Handy–Bessis bounds for the potential 3/r + r⁶ (two dimensions, ℓ = 0)

A particle in two dimensions has H = ½p² + V(r), with V = 3/r + r⁶ and ħ = m = 1. Its angular momentum is ℓ = 0. Bound the lowest level of this sector, E₀.

Bounds, including derived ones, are rounded outwards (lower ones down, upper ones up). Widths come from the printed numbers.

The reduced radial function u obeys −0.5u″ + Uu = Eu, with U = −0.125r⁻² + 3r⁻¹ + r⁶, and vanishes at the origin like √r. The lowest state has no node, so μₜ = ∫rᵗ Gu dr, with G = √r, are the moments of a positive measure. For a test function Gh, (H − E)Gh = GR with
  R = −0.5h″ − 0.5r⁻¹h′ + (r⁶ + 3r⁻¹ − E)h.
At E = E₀, ∫GRu dr = 0. Taking h = rᵗ gives
  μₜ₊₆ − Eμₜ + 3μₜ₋₁ − 0.5t²μₜ₋₂ = 0
With μ₀ = 1, in terms of E, μ₁, μ₋₁, μ₂ and μ₃,
  μ₆ = E − 3μ₋₁
  μ₇ = −3 + Eμ₁ + 0.5μ₋₁
  μ₈ = 2 − 3μ₁ + Eμ₂
  μ₉ = 4.5μ₁ − 3μ₂ + Eμ₃

Their Hankel matrix must be positive, also when weighted by r⁻¹. For instance,
  μ₄μ₆ − μ₅² = Eμ₄ − 3μ₄μ₋₁ − μ₅² ≥ 0
  μ₅μ₇ − μ₆² = −E² − 3μ₅ + 6Eμ₋₁ + Eμ₁μ₅ + 0.5μ₅μ₋₁ − 9μ₋₁² ≥ 0
Where that fails, some h has R > 0, which the integral above forbids at E₀. At E = 3,
  h = 1
  h′ = 0
  h″ = 0
  R = r⁶ − 3 + 3r⁻¹
R is positive for r > 0, with minimum 0.86 at r ≈ 0.906. As h > 0 too, the local energy E + R/h exceeds E, and E₀ > 3 (Barta).
At E = 6.9,
  h = r⁶ − 4.6r⁵ + 6.3r⁴ − 1.5r³ − 0.6r² − 1.24r − 0.185
  h′ = 6r⁵ − 23r⁴ + 25.2r³ − 4.5r² − 1.2r − 1.24
  h″ = 30r⁴ − 92r³ + 75.6r² − 9r − 1.2
  R = r¹² − 4.6r¹¹ + 6.3r¹⁰ − 1.5r⁹ − 0.6r⁸ − 1.24r⁷ − 7.085r⁶ + 34.74r⁵ − 75.27r⁴ + 86.75r³ − 50.76r² + 13.506r − 1.2435 + 0.065r⁻¹
R is positive for r > 0, with minimum 0.011 at r ≈ 0.623. Here h changes sign at r ≈ 1.63. Kept only where h < 0, so that hR < 0, the test function is a trial state of energy below E, so E₀ < 6.9.
The table has the best bounds found as more moments are used, each with an exactly checked h. Diagonalization guides the search for E. The interval's width is relative to the first excitation energy in this sector, E₁ − E₀ ≈ 6.76.

moments up to | matrix size | E₀ | width | seconds
r⁶ | 4 | ≥ 3.8 | — | 0.02
r⁸ | 5 | ≥ 4.1 | — | 0.04
r¹⁰ | 6 | [6.0, 11.0] | 0.74 | 0.05
r¹² | 7 | [6.19, 6.86] | 0.099 | 0.05
r¹⁴ | 8 | [6.633, 6.82] | 0.028 | 0.06
r¹⁶ | 9 | [6.633, 6.675] | 0.0062 | 0.07
r²⁰ | 11 | [6.6650, 6.6672] | 3.3×10⁻⁴ | 0.1
r²⁴ | 13 | [6.666329, 6.66644] | 1.6×10⁻⁵ | 0.1
r²⁸ | 15 | [6.6663734, 6.6663790] | 8.3×10⁻⁷ | 0.2
r³² | 17 | [6.66637493, 6.66637519] | 3.8×10⁻⁸ | 0.3

With moments up to r¹²: without the matrix weighted by r⁻¹, only E₀ ≥ 5.8 is found. Any positive factor may multiply both the measure and the test function, which changes the recursion. With moments up to r¹², and factors scaled to the diagonalized state's size:

factor | E₀ | width
exp(−0.5r) | [6.17, 6.84] | 0.099
exp(−r) | [6.32, 6.99] | 0.099
exp(−3r) | [6.33, 7.8] | 0.22
exp(−0.3r²) | [6.35, 6.80] | 0.067
exp(−0.6r²) | [6.52, 6.91] | 0.058
exp(−1.6r²) | [6.46, 6.75] | 0.043

With the factor exp(−1.6r²),
  R = −0.5h″ + (3.2r − 0.5r⁻¹)h′ + (r⁶ − 5.12r² + 3.2 + 3r⁻¹ − E)h
  μₜ₊₆ − 5.12μₜ₊₂ + [3.2(t + 1) − E]μₜ + 3μₜ₋₁ − 0.5t²μₜ₋₂ = 0
At E = 6.65,
  h = r⁸ − 5r⁷ + 9.7r⁶ − 10.3r⁵ + 6.75r⁴ − 2.14r³ + 1.01r² + 0.332r + 0.0727
  h′ = 8r⁷ − 35r⁶ + 58.2r⁵ − 51.5r⁴ + 27r³ − 6.42r² + 2.02r + 0.332
  h″ = 56r⁶ − 210r⁵ + 291r⁴ − 206r³ + 81r² − 12.84r + 2.02
  R = r¹⁴ − 5r¹³ + 9.7r¹² − 10.3r¹¹ + 1.63r¹⁰ + 23.46r⁹ − 26.504r⁸ − 38.682r⁷ + 71.2877r⁶ + 33.2918r⁵ − 147.5587r⁴ + 134.13916r³ − 57.812724r² + 12.577r − 1.274815 + 0.0521r⁻¹
R is positive for r > 0, with minimum 5.0×10⁻⁴ at r ≈ 0.440. Also h > 0, so E₀ > 6.65.
At E = 6.8,
  h = r⁶ + 20r⁵ − 48r⁴ + 29r³ − 19.3r² − 6r − 0.78
  h′ = 6r⁵ + 100r⁴ − 192r³ + 87r² − 38.6r − 6
  h″ = 30r⁴ + 400r³ − 576r² + 174r − 38.6
  R = r¹² + 20r¹¹ − 48r¹⁰ + 29r⁹ − 24.42r⁸ − 108.4r⁷ + 260.58r⁶ + 102.52r⁵ − 300.784r⁴ − 189.28r³ + 420.9536r² − 186r + 23.408 + 0.66r⁻¹
R is positive for r > 0, with minimum 0.045 at r ≈ 0.368. Here h changes sign at r ≈ 1.79, so E₀ < 6.8.

moments up to | E₀ with this factor | width | seconds
r⁶ | ≥ 1.2 | — | 0.03
r⁸ | [5.9, 12.5] | 0.98 | 0.06
r¹⁰ | [6.20, 7.3] | 0.16 | 0.06
r¹² | [6.46, 6.75] | 0.043 | 0.05
r¹⁴ | [6.655, 6.73] | 0.011 | 0.06
r¹⁶ | [6.657, 6.6714] | 0.0021 | 0.08
r²⁰ | [6.66627, 6.66688] | 9.0×10⁻⁵ | 0.1
r²⁴ | [6.666365, 6.666388] | 3.4×10⁻⁶ | 0.2
r²⁸ | [6.6663742, 6.66637514] | 1.4×10⁻⁷ | 0.3

Together, these bounds put E₀ in [6.66637493, 6.66637514].

Let E* be the lowest level for ℓ = 1. With test functions r^(3/2) exp(−1.6r²) h,
  R = −0.5h″ + (3.2r − 1.5r⁻¹)h′ + (r⁶ − 5.12r² + 6.4 + 3r⁻¹ − E)h
  μₜ₊₆ − 5.12μₜ₊₂ + [3.2(t + 2) − E]μₜ + 3μₜ₋₁ − 0.5t(t + 2)μₜ₋₂ = 0
  μ₆ = −6.4 + E − 3μ₋₁ + 5.12μ₂
  μ₇ = −3 − 9.6μ₁ + Eμ₁ + 1.5μ₋₁ + 5.12μ₃
  μ₈ = 4 − 3μ₁ − 12.8μ₂ + Eμ₂ + 5.12μ₄
At E = 7.53,
  h = r⁶ − 5.2r⁵ + 9.7r⁴ − 8.8r³ + 4.85r² − 0.8r + 0.366
  h′ = 6r⁵ − 26r⁴ + 38.8r³ − 26.4r² + 9.7r − 0.8
  h″ = 30r⁴ − 104r³ + 116.4r² − 52.8r + 9.7
  R = r¹² − 5.2r¹¹ + 9.7r¹⁰ − 8.8r⁹ − 0.27r⁸ + 25.824r⁷ − 31.228r⁶ − 29.268r⁵ + 48.767r⁴ + 49.66r³ − 119.11442r² + 78.894r − 22.21358 + 2.298r⁻¹
R is positive for r > 0, with minimum 0.011 at r ≈ 1.17. Also h > 0, so E* > 7.53.
At E = 7.8,
  h = r⁴ − 2.5r³ + 1.93r² − 1.17r + 0.01
  h′ = 4r³ − 7.5r² + 3.86r − 1.17
  h″ = 12r² − 15r + 3.86
  R = r¹⁰ − 2.5r⁹ + 1.93r⁸ − 1.17r⁷ − 5.11r⁶ + 12.8r⁵ + 1.5184r⁴ − 11.5096r³ − 9.9012r² + 22.434r − 11.244 + 1.785r⁻¹
R is positive for r > 0, with minimum 0.0095 at r ≈ 0.905. Here h changes sign at r ≈ 0.00867 and 1.78, so E* < 7.8.
Moments up to r²⁸ put E* in [7.63043783, 7.63043829], and E* − E₀ in [0.96406269, 0.96406336].